Delsarte–Yudin bounds for 200 particles on the sphere S¹⁴ with the Riesz repulsion 1/r⁸

N = 200 classical particles lie on the unit sphere in ℝ¹⁵, and r is the chord between two. The energy E sums 1/r⁸ over all 19900 pairs, and E₀ is its minimum.

Bounds are rounded outwards (lower ones down, upper ones up). Gaps come from the printed bounds, and shares of the gap are rounded so that they add up.

With t = x·y = 1 − r²/2, a pair has f(t) = 1/(2 − 2t)⁴. The zonal polynomials of S¹⁴ are P₁ = t, P₂ = (15t² − 1)/14, P₃ = (17t³ − 3t)/14, P₄ = (323t⁴ − 102t² + 3)/224, P₅ = (399t⁵ − 190t³ + 15t)/224, … By the addition theorem, each structure factor S_k = 1 + (1/100) Σ_pairs P_k(t) is a sum of squares. For h = Σ c_k P_k,
E = 20000 c₀ − 100 h(1) + Σ_pairs (f − h) + 100 Σ_(k≥1) c_k S_k,
so E₀ ≥ 20000 c₀ − 100 h(1) if h ≤ f and c₁, c₂, … ≥ 0.

Where should h touch f? The uniform moments are ⟨t^j⟩ = 0, 1/15, 0, 1/85, 0, … If S₁ to S_m vanished, a particle's 199 partners would have Σ t^j = 200⟨t^j⟩ − 1 = −1, 37/3, −1, 23/17, −1, … up to j = m. Rule m, the Gauss or Radau quadrature for these sums, puts w partners at each root t of a polynomial. As f's derivatives are nonnegative, its Hermite interpolant there is an h ≤ f. Each has c_k ≥ 0, and proves E₀ ≥ 100 Σ w f. The last column is the rule's own 1 + Σ w P_(m+1)(t), which no real configuration can make negative. All entries are calculated from the unrounded t and w.
m | polynomial | t (w) | f(t) | lower bound | S_(m+1)
1 | 199t + 1 | −0.005 (199) | 0.06126 | 1219 | −13
2 | (t + 1)(297t − 17) | −1 (11.72), 0.057 (187.28) | 0.003906, 0.07912 | 1486 | −13
3 | 276t² + 21t − 17 | −0.289 (86.42), 0.213 (112.58) | 0.02263, 0.1630 | 2030 | −0.75
4 | (t + 1)(289t² + 8t − 17) | −1 (0.66), −0.257 (94.23), 0.229 (104.12) | 0.003906, 0.02505, 0.1770 | 2078.6 | 0.54
At m = 5, 221t³ + 357t² + 3t − 21 has a root outside (−1, 1). Rule 4 has S₆ = 2.5, S₇ = 0.25, S₈ = 1.3, S₉ = 0.38, S₁₀ = 1.8, and nothing negative up to k = 18, so by duality those degrees add nothing.

For an explicit h of degree 4, round the nodes to −1, −0.3, −0.3, 0.2, 0.2 (doubled where h is tangent). Calculated unrounded and shown to 5 decimals, f's divided differences are
order 0: 0.00391, 0.02188, 0.02188, 0.15259, 0.15259
order 1: 0.02568, 0.06733, 0.26141, 0.76294
order 2: 0.0595, 0.38816, 1.00306
order 3: 0.27388, 1.22981
order 4: 0.79661
h = 0.00391 + 0.02568(t + 1) + 0.0595(t + 1)(t + 0.3) + 0.27388(t + 1)(t + 0.3)² + 0.79661(t + 1)(t + 0.3)²(t − 0.2)
= 0.05775 + 0.25377t + 0.79245t² + 1.38913t³ + 0.79661t⁴
= 0.11995 + 0.49891 P₁ + 0.97441 P₂ + 1.14399 P₃ + 0.55245 P₄.
Here f − h = (t + 1)(t + 0.3)²(t − 0.2)² f⁽⁵⁾(ξ)/120 ≥ 0, h(1) = 3.28971 and E₀ ≥ 2070.

The best of 65 numerical descents has, numerically, 200 inequivalent sites, with t from −0.992 to 0.390. Its verified energy gives 2078.6 ≤ E₀ ≤ 2157.7. Random positions average 3705, so the correlation energy (the amount that the upper bound saves) is 1547. Relative to the correlation energy, the gap is 61% at degree 1, 43% at 2, 8.3% at 3 and 5.1% at 4.

Of the remaining gap of 79.1, Σ (f − h) supplies 84.1% (all shares are uncertified, and from unrounded values). Here the trial's pairs are assigned to the relaxed optimum's nearest shell in t:
r | partners, relaxed | partners, trial | share of gap
1.242 | 104 | 103.16 | 53.5%
1.585 | 94.2 | 95.43 | 29.2%
2.000 | 0.66 | 0.41 | 1.4%
The S_k supply 15.9%. Forbidding P_k at degree 4 adds the last column to the relative gap. A 0 means zero within the solvers' tolerance.
k | c_k | relaxed S_k | trial S_k | share of gap | loss
1 | 0.529 | 0 | 1.5×10⁻⁵ | under 0.1% | 113%
2 | 1.05 | 0 | 0.0030 | 0.4% | 56%
3 | 1.35 | 0 | 0.010 | 1.8% | 38%
4 | 0.702 | 0 | 0.15 | 13.7% | 3.1%

No slack term can exceed the gap, so a ground state has every r ≥ 0.57 (by interval bounds on the last f − h; the trial's least is 1.105).